Shooting with a truncated series for a quartic-plus-sextic potential on the line

(a) A particle on the line has H = −d²/dx² + V with V = x⁶/10 + x⁴/2 (ħ²/2m = 1). E₀ is its lowest energy. Enclose E₀ with a few terms of a Taylor series.
(b) As in (a), with V = x⁶/5 + x⁴/2.
(c) As in (a), with V = x⁶/2 + x⁴/2.

Bounds are rounded outwards (lower ones down, upper ones up). Gaps and percentages come from the rounded numbers as printed.

(a) The ground state has no node, so work among even states. By symmetry all formulas are written for x > 0.

Solve (H − E)Pφ = 0 by a series P = Σcₙxⁿ with c₀ = 1, and cut it off, leaving (H − E)Pφ = Rφ. If P > 0 and R ≥ 0, Barta's inequality gives E₀ ≥ E. If R ≤ 0 up to a first zero of P, then Pφ cut off there is a trial state, and E₀ ≤ E.

With E = 2/3 and φ = e^(−3x²/4), n(n − 1)cₙ = (3n − 31/6)cₙ₋₂ − (9/4)cₙ₋₄ + (1/2)cₙ₋₆ + (1/10)cₙ₋₈. So c₂ = (5/6)/2 = 5/12 and c₄ = (205/72 − 9/4)/12 = 43/864. Stopping there,
  P = 43x⁴/864 + 5x²/12 + 1 > 0
  R = 43x¹⁰/8640 + 115x⁸/1728 + 377x⁶/1920 + 1043x⁴/5184 ≥ 0
so E₀ ≥ 2/3 > 0.666.

With E = 1 and φ = e^(−x²/2), n(n − 1)cₙ = (2n − 4)cₙ₋₂ − cₙ₋₄ + (1/2)cₙ₋₆ + (1/10)cₙ₋₈. So c₂ = 0/2 = 0 and c₄ = (−1)/12 = −1/12. Stopping there,
  P(2) = 1 − 4/3 < 0
  −R = x¹⁰/120 + x⁸/24 − 11x⁶/60 + x⁴/6 = x⁴(x² − 3/2)²(x²/120 + 1/15) + x⁴(1/60 − x²/480) ≥ 0 up to x = 2
so E₀ ≤ 1.

So 0.666 ≤ E₀ ≤ 1.000, a gap of 36% of the zero-point energy. Numerically (uncertified) E₀ ≈ 0.9262. On the same scale the lower bound misses it by 28%, and the upper by 8.0%.

(b) With E = 2/3 and φ = e^(−3x²/4), n(n − 1)cₙ = (3n − 31/6)cₙ₋₂ − (9/4)cₙ₋₄ + (1/2)cₙ₋₆ + (1/5)cₙ₋₈. So c₂ = (5/6)/2 = 5/12 and c₄ = (205/72 − 9/4)/12 = 43/864. Stopping there,
  P = 43x⁴/864 + 5x²/12 + 1 > 0
  R = 43x¹⁰/4320 + 187x⁸/1728 + 569x⁶/1920 + 1043x⁴/5184 ≥ 0
so E₀ ≥ 2/3 > 0.666.

With E = 11/10 and φ = e^(−x²/2), n(n − 1)cₙ = (2n − 41/10)cₙ₋₂ − cₙ₋₄ + (1/2)cₙ₋₆ + (1/5)cₙ₋₈. So c₂ = (−1/10)/2 = −1/20 and c₄ = (−39/200 − 1)/12 = −239/2400. Stopping there,
  P(2) = 1 − 1/5 − 239/150 < 0
  −R = 239x¹⁰/12000 + 287x⁸/4800 − 659x⁶/2400 + 5681x⁴/24000 = x⁴(x² − 4/3)²(239x²/12000 + 8129/72000) + x⁴(23323/648000 − 107x²/12000) ≥ 0 up to x = 2
so E₀ ≤ 11/10 = 1.1.

So 0.666 ≤ E₀ ≤ 1.100, a gap of 44% of the zero-point energy. Numerically (uncertified) E₀ ≈ 0.9875. On the same scale the lower bound misses it by 33%, and the upper by 11%.

(c) With E = 4/5 and φ = e^(−x²), n(n − 1)cₙ = (4n − 34/5)cₙ₋₂ − 4cₙ₋₄ + (1/2)cₙ₋₆ + (1/2)cₙ₋₈. So c₂ = (6/5)/2 = 3/5 and c₄ = (138/25 − 4)/12 = 19/150. Stopping there,
  P = 19x⁴/150 + 3x²/5 + 1 > 0
  R = 19x¹⁰/300 + 109x⁸/300 + 22x⁶/75 + 209x⁴/750 ≥ 0
so E₀ ≥ 4/5 = 0.8.

With E = 1 and φ = e^(−x²/2), n(n − 1)cₙ = (2n − 4)cₙ₋₂ − cₙ₋₄ + (1/2)cₙ₋₆ + (1/2)cₙ₋₈. So c₂ = 0/2 = 0, c₄ = (−1)/12 = −1/12, c₆ = (−2/3 + 1/2)/30 = −1/180 and c₈ = (−1/15 + 1/12 + 1/2)/56 = 31/3360. Stopping there,
  P = 31x⁸/3360 − x⁶/180 − x⁴/12 + 1 = (x² − 3)²(31x⁴/3360 + 251x²/5040 + 1/9) + 43x⁴/2016 + 367x²/1680 > 0
  R = 31x¹⁴/6720 + 37x¹²/20160 − 541x¹⁰/10080 + 281x⁸/2520 = x⁸(x² − 2)²(31x²/6720 + 409/20160) + 13x¹⁰/1440 + 17x⁸/560 ≥ 0
so E₀ ≥ 1.

With E = 6/5 and φ = e^(−x²), n(n − 1)cₙ = (4n − 36/5)cₙ₋₂ − 4cₙ₋₄ + (1/2)cₙ₋₆ + (1/2)cₙ₋₈. So c₂ = (4/5)/2 = 2/5, c₄ = (88/25 − 4)/12 = −1/25 and c₆ = (−84/125 − 8/5 + 1/2)/30 = −443/7500. Stopping there,
  P(2) = 1 + 8/5 − 16/25 − 7088/1875 < 0
  −R = 443x¹²/15000 + 743x¹⁰/15000 − 1561x⁸/3750 + 11341x⁶/18750 = x⁶(x² − 2)²(443x²/15000 + 1637/12000) + x¹⁰/32 + 169x⁸/15000 + 4439x⁶/75000 ≥ 0 up to x = 2
so E₀ ≤ 6/5 = 1.2.

So 1.000 ≤ E₀ ≤ 1.200, a gap of 18% of the zero-point energy. Numerically (uncertified) E₀ ≈ 1.1167. On the same scale the lower bounds 0.800 and 1.000 miss it by 28% and 10%, and the upper by 7.5%.